⁵⁹Cu in the f7/2–p3/2 shell model with a surface delta force

⁵⁹Cu is modelled as nine protons and ten neutrons outside an inert ⁴⁰Ca core, in the finite basis of the orbits 0f7/2 and 1p3/2 at ε = 0 and 2.1 MeV. They interact only through the surface delta force −4πA δ(Ω₁₂), with all radial integrals set to 1 and A = 0.6 MeV for pairs of isospin 0 and 0.4 MeV for isospin 1. Bound the ground-state energy E, the lowest of 1,362 levels.

Bounds are rounded outwards (lower ones down, upper ones up). Gaps come from the printed numbers.

Diagonal elements of the interaction V, in MeV:
f7/2–f7/2, J = 0…7: −1.60, −1.26, −0.38, −0.59, −0.19, −0.56, −0.09, −0.98
f7/2–p3/2, J = 2…5: −0.82, −0.91, −0.08, −1.60 (T = 0) and −0.82, 0, −0.25, 0 (T = 1)
p3/2–p3/2, J = 0…3: −0.80, −0.72, −0.16, −0.72
Between J = 0 pairs in f7/2, p3/2, V ≈ [−1.60, −1.13; −1.13, −0.80].

Average over all determinants of protons (f7/2)⁸ (p3/2)¹, neutrons (f7/2)⁸ (p3/2)². Pair counts times means of the unrounded V, isospin 0 then 1, are 36·(−0.8000) + 84·(−0.2286) for f7/2–f7/2, 12·(−0.9000) + 36·(−0.2000) for f7/2–p3/2 and 1.25·(−0.7200) + 1.75·(−0.2667) for p3/2–p3/2. With Σε = 6.3, this centroid gives E ≤ −61.06.

H is the sum over 171 pairs of V + (ε₁ + ε₂)/18, whose lowest eigenvalues, with their (J, T), are at least −2.328 (0, 1), −2.076 (3, 0), −2.071 (5, 0) and −1.887 (1, 0). So E ≥ 171·(−2.328) ≥ −398.09. By Sasaki's bound one pair state holds at most (19 − 1)/2 = 9 pairs, so filling the multiplets gives E ≥ 27·(−2.328) + 63·(−2.076) + 81·(−2.071) ≥ −361.40.

Minimizing ⟨H⟩ over two-body density matrices that obey necessary conditions gives a lower bound. Coupled to good angular momentum, the matrix has 30 entries, with ⟨T²⟩ ≥ 3/4. D, Q and G require ⟨O†O⟩ ≥ 0 for O = aa, a†a† and a†a, and T1 and T2 require ⟨O†O + OO†⟩ ≥ 0 for a†a†a† and a†a†a, in blocks labelled by the rank and isospin of O. Where a row's optimum clearly violates a block not yet imposed, one is named.
conditions | blocks, largest size | E ≥ | gap | violated eigenvalue | time
D | 12, 3 | −397.94 | 8538% | G(1, 0): −14 | 20 ms
DQ | 24, 3 | −74.84 | 253% | G(1, 0): −1.0 | 30 ms
DG | 28, 4 | −70.67 | 146% | Q(3, 0): −0.18 | 30 ms
DQG | 40, 4 | −67.72 | 71% | T2(3/2, 1/2): −0.12 | 50 ms
+T1 | 58, 12 | −67.72 | 71% | T2(3/2, 1/2): −0.12 | 0.1 s
+T2 | 79, 34 | −66.48 | 39% | – | 0.3 s
From above, Hartree–Fock (0.1 s) gives −63.38 and diagonalization (1,362 states, 0.3 s) gives −64.96. So −66.48 ≤ E ≤ −64.96 MeV, with the lower bound from the +T2 row, whose own certificate isn't printed. Gaps to that upper bound are shares of 3.90 MeV, the trial state's gain below the centroid.

In the trial state, the DQG certificate's squares make up its gap of 2.76 MeV (G 58%, Q 42%). Of its 16 G blocks, these matter most. Listed, from unrounded values, are the lowest eigenvalue at the DQ optimum, the MeV lost if the block is dropped, its squares' value in the trial state, and the main transitions in its leading square.
block | eigenvalue | loss | value | transitions
(1, 0) | −1.04 | 0.87 | 0.15 | 96% f7/2→f7/2, 4% p3/2→p3/2
(3, 0) | −1.04 | 0.55 | 0.87 | 54% p3/2→p3/2, 34% p3/2→f7/2, 9% f7/2→f7/2
(5, 0) | −0.64 | 0.24 | 0.29 | 83% p3/2→f7/2, 17% f7/2→p3/2
(2, 1) | −0.07 | 0.11 | 0.15 | 81% p3/2→f7/2, 11% f7/2→f7/2, 8% p3/2→p3/2
(3, 1) | −0.12 | 0.0067 | 0.13 | 39% p3/2→f7/2, 33% f7/2→f7/2, 22% p3/2→p3/2

The orbits' occupations (uncertified), and the number of pairs in the fullest J = 0 isotriplet, with I the total spin:
optimum | f7/2 | p3/2 | pairs | ⟨I²⟩
DQ | 13.77 | 5.23 | 11.51 | −136.4
DQG | 14.31 | 4.69 | 3.46 | 0.7
+T1 | 14.31 | 4.69 | 3.46 | 0.7
+T2 | 14.45 | 4.55 | 3.13 | 1.0
Hartree–Fock | 14.66 | 4.34 | 2.58 | 15.4
diagonalization | 14.70 | 4.30 | 2.82 | 3.8

Neighbouring nuclei, with the same H, have these two lower bounds and upper bound:
nucleus | DQG | +T2, proton number fixed exactly | E ≤
⁵⁷Cu | −60.85 | −57.50 | −55.88
⁵⁸Cu | −64.66 | −62.39 | −60.12
⁵⁹Cu | −67.72 | −65.98 | −64.96
⁶⁰Cu | −69.89 | −68.27 | −67.62
For ⁵⁹Cu itself, fixing the proton number sharpens the result to E ≥ −65.98 MeV. Removing a neutron from ⁵⁹Cu changes E by 2.57 to 5.86 MeV. E(⁵⁸Cu) + E(⁶⁰Cu) − 2E(⁵⁹Cu) is between −0.74 and 4.22, which leaves its sign open.